Casimir inequalities for a spin-(½, ½, ½, 2) Heisenberg strip with four sites, one triangle and two pendant spins per cell

Each cell n ∈ ℤ has spins aₙ, bₙ, cₙ and dₙ of lengths ½, ½, ½ and 2 (ħ = 1), and

H = Σₙ [2 (aₙ·bₙ + bₙ·cₙ + dₙ·dₙ₊₁) + 3 (bₙ·dₙ + dₙ·bₙ₊₁)].

Bound the ground-state energy per cell, e, in exact rationals by adding angular momenta.

Bounds are rounded outwards (lower ones down, upper ones up), but a fraction's decimal after ≈ is rounded to the nearest. The gap and percentages come from the printed bounds, and the one after “at most” is rounded up.

Averaged over n, let x = ⟨aₙ·bₙ + bₙ·cₙ⟩/2, y = ⟨bₙ·dₙ + dₙ·bₙ₊₁⟩/2 and z = ⟨dₙ·dₙ₊₁⟩, so that e = 4x + 6y + 2z. A block here is two groups of spins, with one coupling inside each and one between them. The pairs in a group of total length A add up to [A(A + 1) − Σs(s + 1)]/2, and groups of lengths A ≥ B have a scalar product in [−B(A + 1), AB]. A block's lowest level, averaged over its images under the lattice's symmetries, is a linear inequality on the means, and a linear program combines these.

Single bonds give x ≥ −3/4, y ≥ −3/2 and z ≥ −6, so e ≥ −3 − 9 − 12 = −24.

Blocks of three spins:
- b₁·(a₁ + c₁) ≥ −½×(1 + 1), so x ≥ −1/2 (the last optimum had −3/4).
- (d₁ + b₂ + d₂)² ≥ 3/4 (spin ½ or more) puts its three pairs' sum at or above (3/4 − 2×6 − 3/4)/2, so 2y + z ≥ −6 (was −9).
- With d₁ + d₂ of length 0, 1, 2, 3 or 4, 4 b₂·(d₁ + d₂) + d₁·d₂ is at least −6, −9, −9, −8 or −6, so 8y + z ≥ −9 (was −18).
Then e = 4x + (5/3)(2y + z) + (1/3)(8y + z) ≥ −2 − 10 − 3 = −15. An optimal point is x = −1/2, y = −1/2, z = −5. Such blocks of four, five or six gain nothing in x, y and z alone.

Bring in the uncoupled p = ⟨aₙ·dₙ + cₙ·dₙ + dₙ·aₙ₊₁ + dₙ·cₙ₊₁⟩/4, which must cancel in the end:
- With d₁ + a₂ + d₂ of length ½, 3/2, 5/2, 7/2 or 9/2, 3 b₂·(d₁ + a₂ + d₂) + d₁·a₂ + d₁·d₂ + a₂·d₂ is at least −33/4, −33/4, −29/4, −21/4 or −9/4, so 3x + 6y + z + 2p ≥ −33/4.
- d₂·(d₁ + d₃) ≥ −2×(4 + 1), so z ≥ −5.
- With d₁ + d₂ of length 0, 1, 2, 3 or 4, −2 a₂·(d₁ + d₂) + d₁·d₂ is at least −6, −6, −5, −3 or 0, so z − 4p ≥ −6.
Then e = x + (3x + 6y + z + 2p) + (1/2)z + (1/2)(z − 4p) ≥ −1/2 − 33/4 − 5/2 − 3 = −57/4 = −14.25. An optimal point is x = −1/2, y = −3/8, z = −5, p = 1/4.

Bring in the uncoupled q = ⟨aₙ·cₙ⟩, r = ⟨bₙ·dₙ₊₁ + dₙ·bₙ₊₂⟩/2 and t = ⟨dₙ·dₙ₊₂⟩, which must cancel in the end:
- With d₁ + a₂ + d₂ of length ½, 3/2, 5/2, 7/2 or 9/2, 5 b₂·(d₁ + a₂ + d₂) + d₁·a₂ + d₁·d₂ + a₂·d₂ is at least −39/4, −43/4, −43/4, −39/4 or −31/4, so 5x + 10y + z + 2p ≥ −43/4.
- With d₁ + a₂ + c₂ + d₂ of length 0, 1, 2, 3, 4 or 5, 6 b₂·(d₁ + a₂ + c₂ + d₂) + d₁·a₂ + d₁·c₂ + d₁·d₂ + a₂·c₂ + a₂·d₂ + c₂·d₂ is at least −27/4, −47/4, −51/4, −51/4, −47/4 or −39/4, so 12x + 12y + z + 4p + q ≥ −51/4.
- With d₁ + b₂ + d₃ of length ½, 3/2, 5/2, 7/2 or 9/2, 9 d₂·(d₁ + b₂ + d₃) + 4 (d₁·b₂ + d₁·d₃ + b₂·d₃) is at least −75/2, −117/2, −71, −75 or −75, so 13y + 18z + 4r + 4t ≥ −75.
- With d₁ + b₂ of length 3/2 or 5/2, −5 d₃·(d₁ + b₂) + 4 d₁·b₂ is at least −15 − 6 = −21 or −25 + 4 = −21, so 4y − 5r − 5t ≥ −21.
- With d₁ + d₂ of length 0, 1, 2, 3 or 4, −4 a₂·(d₁ + d₂) + d₁·d₂ is at least −6, −7, −7, −6 or −4, so z − 8p ≥ −7.
- a₁·c₁ ≤ ½×½, so q ≤ 1/4.
Then e = (52/355)(5x + 10y + z + 2p) + (58/213)(12x + 12y + z + 4p + q) + (50/639)(13y + 18z + 4r + 4t) + (40/639)(4y − 5r − 5t) + (184/1065)(z − 8p) − (58/213)q ≥ −559/355 − 493/142 − 1250/213 − 280/213 − 1288/1065 − 29/426 = −959/71 ≈ −13.5070. An optimal point is x = −1/4, y = −39/71, z = −327/71, p = 85/284, q = 1/4, r = 51/71, t = 216/71.

All two-group blocks of up to six among nine consecutive spins (ordered a₁, b₁, c₁, d₁, a₂, …), with 16 unknowns, give e ≥ −2082/157 ≈ −13.2611 from 6 inequalities, a separate certificate that is not printed. The uncoupled p, q, r and t were picked with hindsight, by trying subsets of the means in this program's certificate.

From above, take products of blocks in which two groups at full length are coupled to their least total spin. The projection theorem gives the moments, and a bond between blocks has their product. Periods of 1 and 2 cells were searched.
- Single spins, repeated every two cells: point a₁, c₁, d₁, b₂ up and b₁, a₂, c₂, d₂ down. Then x = −1/4, y = (−2×1 + 2×1)/4 = 0 and z = −4, so e ≤ −9.
- Pairs, repeated every two cells: couple d₁ with b₁ to total spin 3/2, pointing up, so that ⟨b₁·d₁⟩ = −3/2, ⟨dᶻ₁⟩ = 9/5 and ⟨bᶻ₁⟩ = −3/10; likewise d₂ with b₂, pointing down; point a₁, c₁ up and a₂, c₂ down. Then x = −3/20, y = (−2×3/2 + 2×27/50)/4 = −12/25 and z = −81/25, so e ≤ −249/25 = −9.96.
- Up to five spins, repeated every two cells: couple a₁ + c₁ + d₁ (spin 3) with b₁ to total spin 5/2, pointing up, so that, for example, ⟨a₁·b₁⟩ = −1/3, ⟨b₁·d₁⟩ = −4/3, ⟨aᶻ₁⟩ = 10/21, ⟨dᶻ₁⟩ = 40/21 and ⟨bᶻ₁⟩ = −5/14; likewise a₂ + c₂ + d₂ with b₂, pointing down. Then x = −1/3, y = (−2×4/3 + 2×100/147)/4 = −16/49 and z = −1600/441, so e ≤ −4652/441 ≈ −10.5488.

Numerically, locally translation-invariant density matrices on 9 spins certify e ≥ −14.00001 (0.8 s for the best cluster tried), and a matrix-product state of bond dimension 32 certifies e ≤ −12.209 (2 s). The gap between the rational bounds −2082/157 (from all two-group blocks) and −4652/441 is 2.71, about 22% of |e| ≈ 12.209. By the numerical bounds, the rational lower bound's own error is at most 39% of that gap.

The matrix-product state has x = −0.443, y = −0.254, z = −4.456, p = 0.160, q = 0.250, r = 0.161 and t = 3.112 (uncertified). Its excess over −959/71, which includes its own error, is the sum of each inequality's slack times its multiplier:

inequality | slack | multiplier | product
5x + 10y + z + 2p ≥ −43/4 | 1.859 | 52/355 | 0.272
12x + 12y + z + 4p + q ≥ −51/4 | 0.820 | 58/213 | 0.223
13y + 18z + 4r + 4t ≥ −75 | 4.582 | 50/639 | 0.359
4y − 5r − 5t ≥ −21 | 3.619 | 40/639 | 0.227
z − 8p ≥ −7 | 1.264 | 184/1065 | 0.218
q ≤ 1/4 | 0.000 | 58/213 | 0.000

These products, from the rounded means, add up to 1.299.

With coupling J on the x and z bonds, e = 2Jx + 6y + Jz. Keep to coupled pairs. Other blocks then matter too:
- b₂·(d₁ + d₂) ≥ −½×(4 + 1), so y ≥ −5/4.
- With d₁ + d₂ of length 0, 1, 2, 3 or 4, 8 b₂·(d₁ + d₂) + d₁·d₂ is at least −6, −13, −15, −16 or −16, so 16y + z ≥ −16.
- b₂·(d₁ + a₂ + d₂) ≥ −½×(9/2 + 1), so x + 2y ≥ −11/4.
- b₂·(d₁ + a₂ + c₂ + d₂) ≥ −½×(5 + 1), so x + y ≥ −3/2.
- With d₁ + d₂ of length 0, 1, 2, 3 or 4, 6 b₂·(d₁ + d₂) + d₁·d₂ is at least −6, −11, −12, −12 or −11, so 12y + z ≥ −12.

J | optimal x, y, z | e ≥
0 to 1/3 | −1/4, −5/4, 4 | −15/2 + (7/2)J
1/3 to 1/2 | −1/2, −1, 0 | −6 − J
1/2 to 3/4 | −1/2, −3/4, −3 | −9/2 − 4J
3/4 to 12 | −1/2, −1/2, −5 | −3 − 6J